Size consistency of a 2-RDM bound: 4 electrons in 4 orbitals of cytosine with its C6–O bond stretched to 1.40 Å, far from 4 electrons in 3 orbitals of carbon disulfide with its S1–C and C–S3 bonds stretched to 1.75 Å

A. Cytosine (C₄H₅N₃O, SMILES Nc1cc[nH]c(=O)n1, with its heavy atoms numbered from the left), with its C6–O bond stretched from 1.21 to 1.40 Å. Bond lengths in Å: C6–N8 1.35; C2–N8 1.31. We keep 4 electrons in 4 localized RHF/6-31G orbitals, and freeze the other 54. Filled in the mean field: 1 = σ(C2–N8), 2 = π(C2–N8–C6). Empty: 3 = π*(C2–N8), 4 = σ*(C2–N8).

B. Carbon disulfide (CS₂, SMILES S=C=S, with its heavy atoms numbered from the left), with its S1–C and C–S3 bonds stretched from 1.55 to 1.75 Å. It lies along z. We keep 4 electrons in 3 localized RHF/6-31G* orbitals, and freeze the other 34. Filled in the mean field: 5 = πy(S1–C), 6 = πx(C–S3). Empty: 7 = πx*(S1–C–S3).

H = Σ h_pq E_pq + ½ Σ (pq|rs)(E_pq E_rs − δ_qr E_ps), where E_pq = a_p†a_q + b_p†b_q, and a and b annihilate up and down electrons. Our bounds are for this finite model, defined by these rounded integrals, with h_pq = h_qp, (pq|rs) = (qp|rs) = (rs|pq) and all others zero. All energies are in millihartree.
h11 = −2835, h22 = −1977, h33 = −1413, h44 = −1472, h55 = −1230, h66 = −1230, h77 = −1124, h14 = 181, h23 = 115, h67 = 61
(11|11) = 804, (11|22) = 523, (11|33) = 497, (11|44) = 727, (22|22) = 493, (22|33) = 394, (22|44) = 507, (33|33) = 490, (33|44) = 507, (44|44) = 714, (55|55) = 416, (55|66) = 192, (55|77) = 304, (66|66) = 416, (66|77) = 322, (77|77) = 441
(12|12) = 53, (13|13) = 23, (14|14) = 169, (23|23) = 86, (24|24) = 24, (34|34) = 36, (56|56) = 1, (57|57) = 7, (67|67) = 75
(11|14) = −43, (11|23) = −18, (22|14) = −75, (22|23) = −73, (33|14) = 47, (33|23) = 44, (44|14) = −36, (44|23) = −17, (55|67) = −56, (66|67) = 47, (77|67) = −71
(12|13) = 6, (12|24) = −13, (12|34) = 36, (13|24) = 19, (13|34) = 16, (14|23) = 92, (56|57) = −2

A and B are so far apart that they don't interact, but we treat them as one system, with one electron removed, so N = 7. Does the error of a lower bound add over the two, and how cheaply can we bound the energy E of the lowest doublet to within 0.2, using no density matrix that covers a whole molecule? The variational 2-RDM (two-electron reduced density matrix) lower bound, or bootstrap, is a semidefinite program. Its unknowns are the one- and two-body moments (expectation values), and it minimizes ⟨H⟩ under conditions that the true state meets. The moments that it finds, the minimizer, need not be those of any state. They can be taken real, and averaged over spin rotations, the changes of orbitals' signs that leave H unchanged and a common phase of A's orbitals. For an open shell, averaging over rotations makes the program smaller but the bound weaker. We start with the sum rules ⟨N⟩ = 7, ⟨E_pq N⟩ = 7⟨E_pq⟩ and ⟨S²⟩ = ¾, and with ⟨O†O⟩ ≥ 0 for every O that removes two electrons (the P condition), adds two (Q) or moves one (G). At each step we try further conditions, going on to larger ones, up to a limit, if none gains much. We shortlist them by their results, and from that list keep the cheapest that meets the target, or else the cheapest that gains at least half as much as the best.

For orbital 1, say, n1 = E11, m1 = 2 − n1, q1 = n1 − 1, S1 is its spin, and z1, s1 and d1 project on zero, single and double occupation. A configuration lists the number of electrons in each orbital. The upper bound comes from a trial state, here the lowest doublet eigenvector, at −9309.218. Its main configurations, with their weights rounded down, are 2200120 81.2%, 2200111 12.8%, 2200102 4.0%, 1111120 0.53%, 2020120 0.49%, 0202120 0.28%. Numbers are computed in floating point unless they are called proved. Proved bounds are rounded outwards. Unproved energies and gains can be off by 1 in their last digit, as we round them so that they add up. Working uses the printed numbers, an expectation value given without working uses the unrounded moments, and a 0 may be a small number rounded.

The best way to share the electrons is A with 4 electrons and spin 0, at −6371.854, and B with 3 electrons and spin ½, at −2937.364. On each alone, P, Q and G leave gaps of 0.466 and 0.176, which add up to 0.642. H has no terms that link A and B, so equally good minimizers can differ in the moments that do, and a difference or violation there may cost no energy.

Step 1. P, Q and G give −9316.590, which leaves a gap of 7.372. We show a few of the moments, rounded, in units of 10⁻⁴. We mostly pick ones that differ a lot from the trial state's, or that a test below depends on.
moment | meaning | trial state | minimizer
n7 | electrons in πx*(S1–C–S3) of B | 2128 | 2004
q5 | excess electrons in πy(S1–C) of B | 0 | 1116
s5 | πy(S1–C) of B singly occupied | 10000 | 8880
m2n3 | holes in π(C2–N8–C6) of A times electrons in π*(C2–N8) of A | 330 | 629
q5n7 | excess electrons in πy(S1–C) of B times electrons in πx*(S1–C–S3) of B | 0 | −284
S5·S7 | spin correlation of πy(S1–C) of B and πx*(S1–C–S3) of B | 132 | 416
E41² | a pair from σ(C2–N8) of A to σ*(C2–N8) of A | −1183 | −1457
Against the trial state, the minimizer changes the terms of H that move no electrons by −2.77. Among the others, it saves most on moving a pair from σ(C2–N8) of A to σ*(C2–N8) of A (−4.63), then two electrons from σ(C2–N8) of A and π(C2–N8–C6) of A to π*(C2–N8) of A and σ*(C2–N8) of A (−2.30).

From the trial state to the minimizer, A's mean number of electrons goes 4.0000 → 3.9134, its variance 0.0000 → 0.0263 and its squared spin 0.0000 → 0.0844. A's energy changes by +33.59575, and B's by −40.96729.

At each step we separately build a bound on each molecule's own energy, and may reserve a numbered test for one of them, even if other kinds of test promise more. To find the other numbered tests, we scan thousands of simple inequalities at the minimizer, and pick a few that it breaks, favouring short ones with a large estimated gain.

(1) W = 5 S6·S7 − 3 S5·S7 vanishes unless πx*(S1–C–S3) of B has an unpaired electron. If only orbital 6 has one too, W ≥ −15/4, and if only 5 has, W ≥ −¾. If both have, W is ½ in the quartet and −4 or 3 in the doublets. So W ≥ −4 s7.
⟨4 s7 + 5 S6·S7 − 3 S5·S7⟩ = 4(1074) + 5(−836) − 3(416) = −1132, which is impossible. The trial state gives 37.

(2) X = q5 + n7 − m6, the electrons in molecule B less 3, takes integer values, so X² ≥ X.
⟨X⟩ = ⟨q5 + n7 − m6⟩ = 1116 + 2004 − 2254 = 866
⟨X²⟩ = ⟨1 + m6 + n7 − s5 + 2 z6 + 2 d7 − 2 q5m6 + 2 q5n7 − 2 m6n7⟩ = 10000 + 2254 + 2004 − 8880 + 2(447) + 2(465) − 2(255) + 2(−284) − 2(2893) = 338
⟨½X(X − 1)⟩ = ½(338) − ½(866) = −264, which is impossible. The trial state gives 0.

(3) Let F be the part of H on molecule A.
Diagonalizing it for each number of electrons and spin that can occur there, and rounding down to eighths, shows that F is at least: (0, 0) 0, (1, ½) −2858.75, (2, 0) −4901.375, (2, 1) −4365.375, (3, ½) −5878.75, (3, 3/2) −4989.25, (4, 0) −6371.875, (4, 1) −6011.125, (4, 2) −4933, (5, ½) −6102.375, (5, 3/2) −5221.375, (6, 0) −5350.25, (6, 1) −4811, (7, ½) −3551.5, (8, 0) −1055.
With X = n1 + n2 + n3 + n4 − 4, it follows that F ≥ L = −6371.875 − 493 X. This is a subsystem constraint.
As plain numbers, the minimizer has ⟨F⟩ = −6338.26 and ⟨X⟩ = −0.0866, so ⟨F − L⟩ = −6338.26 + 6371.875 + 493(−0.0866) ≈ −9.08, which is impossible. The trial state gives 0.02.

Erdahl's T2 condition is ⟨O†O + OO†⟩ ≥ 0 for any sum O of products of a creator followed by two annihilators. The three-body terms cancel. T2′ extends T2 by letting each of its two squares add its own single annihilators, on any of the same orbitals, to O. Braces limit O to some orbitals. Doublet or quartet limits O to that spin. We can ask that a few orbitals have a positive reduced density matrix, with only the electron numbers and spins that the other orbitals can complete. Its higher moments are new unknowns, shared with any other condition on those orbitals.
A condition's cost is its number of Lagrange multipliers: one for an equation or inequality, and r(r + 1)/2 for each spin block with r rows, which makes 3724 for P, Q and G. Its least eigenvalue is that of its matrix at the current minimizer, in the moments' units, with a row for each distinct product of operators. Its gain is the rise in the bound when we add it and solve again. A density matrix has a row for each allowed state. Higher moments are chosen to make the least eigenvalue as large as possible, even where kept conditions share them.
We usually include T1 or T2 on one whole molecule, drawn at random. To search for good orbitals for another condition, we estimate the gains of many choices, solve with up to three of the most promising, and list the best. Other candidates may just take the orbitals of a numbered test. In all we solve with 18 conditions, and list 10.
condition | cost | least eigenvalue | gain
(1) alone | 1 | – | 0.533
(3) alone | 1 | – | 5.516
(2) alone | 1 | – | 4.520
(2) for every choice of orbitals | 35 | – | 4.549
T2′ on {2,4} | 81 | −23 | 0.229
density matrix of {2,3,7} | 105 | −11 | 2.619
(1) for every choice of orbitals | 210 | – | 1.403
quartet T2 on {2,3,6,7} | 300 | −119 | 0.826
density matrices of {2,3,4}, {2,3,7} and {3,6,7} | 315 | −11 | 3.791
T2 on {5,6,7} | 423 | −324 | 1.024
We keep (3) alone, and the gap falls to 1.856.

Step 2.
moment | meaning | trial state | minimizer
q5m6 | excess electrons in πy(S1–C) of B times holes in πx(C–S3) of B | 0 | −491
q5n7 | excess electrons in πy(S1–C) of B times electrons in πx*(S1–C–S3) of B | 0 | −498
S2·S5 | spin correlation of π(C2–N8–C6) of A and πy(S1–C) of B | 0 | −184
S5·S7 | spin correlation of πy(S1–C) of B and πx*(S1–C–S3) of B | 132 | 370
E32² | a pair from π(C2–N8–C6) of A to π*(C2–N8) of A | −1545 | −1784

A's mean number of electrons goes 4.0000 → 3.9888, its variance 0.0000 → 0.0127 and its squared spin 0.0000 → 0.0076. A's energy changes by +5.5232, and B's by −7.3796.

(4) An orbital that is empty or doubly occupied acts as a spin ½ (Anderson's pseudospin), which adding a pair flips. W = ¼[(n5 − 1)(n6 − 1) − (E56² + E65²)] is a product of the pseudospins of πy(S1–C) of B and πx(C–S3) of B. It is ¼ or −¾ if neither is singly occupied, and otherwise 0. So W ≤ ¼(1 − s5).
⟨¼(1 − s5) − W⟩ = ⟨¼ − ¼ q5 − ¼ s5 + ¼ q5m6 + ½ E56²⟩ = 2500 − ¼(139) − ¼(9861) + ¼(−491) + ½(10) ≈ −118, which is impossible. The trial state gives 0.

(5) An odd number of electrons in π(C2–N8–C6) of A, π*(C2–N8) of A and πx*(S1–C–S3) of B leaves a net spin. With Y = m2 − n3 + 2 q5 + n7 − 1 and T = S2 + S3 + S7, Y + 2Tz is odd, so its square is at least 1, and averaging over rotations gives 3Y² + 4T² ≥ 3.
⟨Y²⟩ = ⟨5 − m2 + 3 n3 − 4 q5 − n7 + 2 z2 + 2 d3 − 4 s5 + 2 d7 − 2 m2n3 + 4 m2q5 + 2 m2n7 − 4 n3q5 − 2 n3n7 + 4 q5n7⟩ = 50000 − 398 + 3(285) − 4(139) − 2163 + 2(92) + 2(107) − 4(9861) + 2(464) − 2(489) + 4(103) + 2(12) − 4(−17) − 2(438) + 4(−498) = 6278
⟨T²⟩ = ⟨¾ s2 + ¾ s3 + ¾ s7 + 2 S2·S3 + 2 S2·S7 + 2 S3·S7⟩ = ¾(214) + ¾(72) + ¾(1236) + 2(−49) + 2(−2) + 2(−19) = 1001.5
⟨3Y² + 4T² − 3⟩ = 3(6278) + 4(1001.5) − 30000 = −7160, which is impossible. The trial state gives 78.

(6) Let F be the part of H on molecule B.
Diagonalizing it for each number of electrons and spin that can occur there shows that F is at least: (0, 0) 0, (1, ½) −1257.875, (2, 0) −2267.125, (2, 1) −2269.25, (3, ½) −2937.375, (3, 3/2) −2849, (4, 0) −3331.25, (4, 1) −3167, (5, ½) −3290.75, (6, 0) −2789.
With X = n5 + n6 + n7 − 3 and T = S5 + S6 + S7, it follows that F ≥ L = −2959.25 − 502 X + 130 X² + 29 T².
As plain numbers, the minimizer has ⟨F⟩ = −2944.74, ⟨X⟩ = 0.0112, ⟨X²⟩ = 0.0128 and ⟨T²⟩ = 0.807, so ⟨F − L⟩ = −2944.74 + 2959.25 + 502(0.0112) − 130(0.0128) − 29(0.807) ≈ −4.93, which is impossible. The trial state gives 0.14.

Three sets in braces give the orbitals for each of O's three factors.
We solve with 19 conditions, and list 11.
condition | cost | least eigenvalue | gain
(5) alone | 1 | – | 0.620
(6) alone | 1 | – | 0.346
(4) alone | 1 | – | 0.762
(2) for every choice of orbitals | 35 | – | 0.000
(4) for every choice of orbitals | 42 | – | 0.762
quartet T2 on {2,3,7} | 45 | −109 | 0.257
T2 on {6,7}†{5}{5,6,7} | 65 | −272 | 1.299
T2′ on {5,6} | 81 | −246 | 0.881
density matrix of {3,5,6} | 105 | −16 | 0.888
T2 on {5,6,7} | 423 | −278 | 1.635
T2 on {1,2,3,4} | 2380 | −39 | 0.130
The last addition has cut the gain of (2) for every choice of orbitals from 4.549 to 0.000. We keep T2 on {6,7}†{5}{5,6,7}, and the gap falls to 0.557.

Step 3.
moment | meaning | trial state | minimizer
d7 | πx*(S1–C–S3) of B doubly occupied | 409 | 417
n7 | electrons in πx*(S1–C–S3) of B | 2128 | 2072
q5 | excess electrons in πy(S1–C) of B | 0 | 338
s5 | πy(S1–C) of B singly occupied | 10000 | 9662
E41² | a pair from σ(C2–N8) of A to σ*(C2–N8) of A | −1183 | −1419

A's mean number of electrons goes 4.0000 → 3.9890, its variance 0.0000 → 0.0050 and its squared spin 0.0000 → 0.0101. A's energy changes by +5.412, and B's by −5.969.

(7) X = m6 − n7, or 2 less the electrons in πx(C–S3) of B and πx*(S1–C–S3) of B, takes integer values, so X² ≥ X.
⟨X⟩ = ⟨m6 − n7⟩ = 2300 − 2072 = 228
⟨X²⟩ = ⟨m6 + n7 + 2 z6 + 2 d7 − 2 m6n7⟩ = 2300 + 2072 + 2(423) + 2(417) − 2(2931) = 190
⟨½X(X − 1)⟩ = ½(190) − ½(228) = −19, which is impossible. The trial state gives 0.

T1 is like T2, but for products of three annihilators.
We solve with 16 conditions, and list 9.
condition | cost | least eigenvalue | gain
(7) alone | 1 | – | 0.056
(7) for every choice of orbitals | 21 | – | 0.056
T1 on {5,6,7} | 37 | −119 | 0.536
density matrix of {3,6,7} | 105 | −6.4 | 0.071
T2 on {6,7}†{1,2}{3,4} | 172 | −69 | 0.183
T1 on {1,2,3,4} | 220 | −24 | 0.002
quartet T2 on {1,5,6,7} | 300 | −16 | 0.131
T2 on {5,6,7} | 423 | −45 | 0.336
T2′ on {5,6,7} | 606 | −97 | 0.536
We keep T1 on {5,6,7}, and the gap falls to 0.021.

In place of our additions, the density matrices of {1,2,3,4} and {5,6,7} would treat each molecule exactly, cost 1048 and leave 0.000. Since H conserves A's number of electrons, we could also fix it with further sum rules, and take the least of the bounds for all possible numbers. For those nearest the trial state's, P, Q and G alone then give −9210.970 for 3, −9310.160 for 4 and −8372.761 for 5.

Our three additions cost 103, and meet the target. Leaving out each addition in turn would lose 3.312, 0.000 and 0.536. So T2 on {6,7}†{5}{5,6,7}, the costliest that the target can spare, could now be dropped, which would save 65 and leave a gap of 0.021. For comparison, P, Q and G would leave 0.202 with all of T1 at a cost of 6958, or 1.146 with all of T2′ at a cost of 74781.

For the member of the multiplet with Sz = S, which S₊ annihilates, instead of the average over rotations, P, Q and G alone would cost 10675 and leave an energy gap of 3.060.

For the conditions that we kept, the Lagrange multipliers write H as a constant plus terms with nonnegative expectation values (a sum-of-squares certificate, too long to print). Rounding them and the trial state, checking in exact arithmetic and rounding the result outwards proves −9309.240 ≤ E ≤ −9309.217.
Evaluating the certificate in the trial state shows where the remaining gap is, rounded so as to add up: 0.021 in (3). The other conditions have under 0.001 each.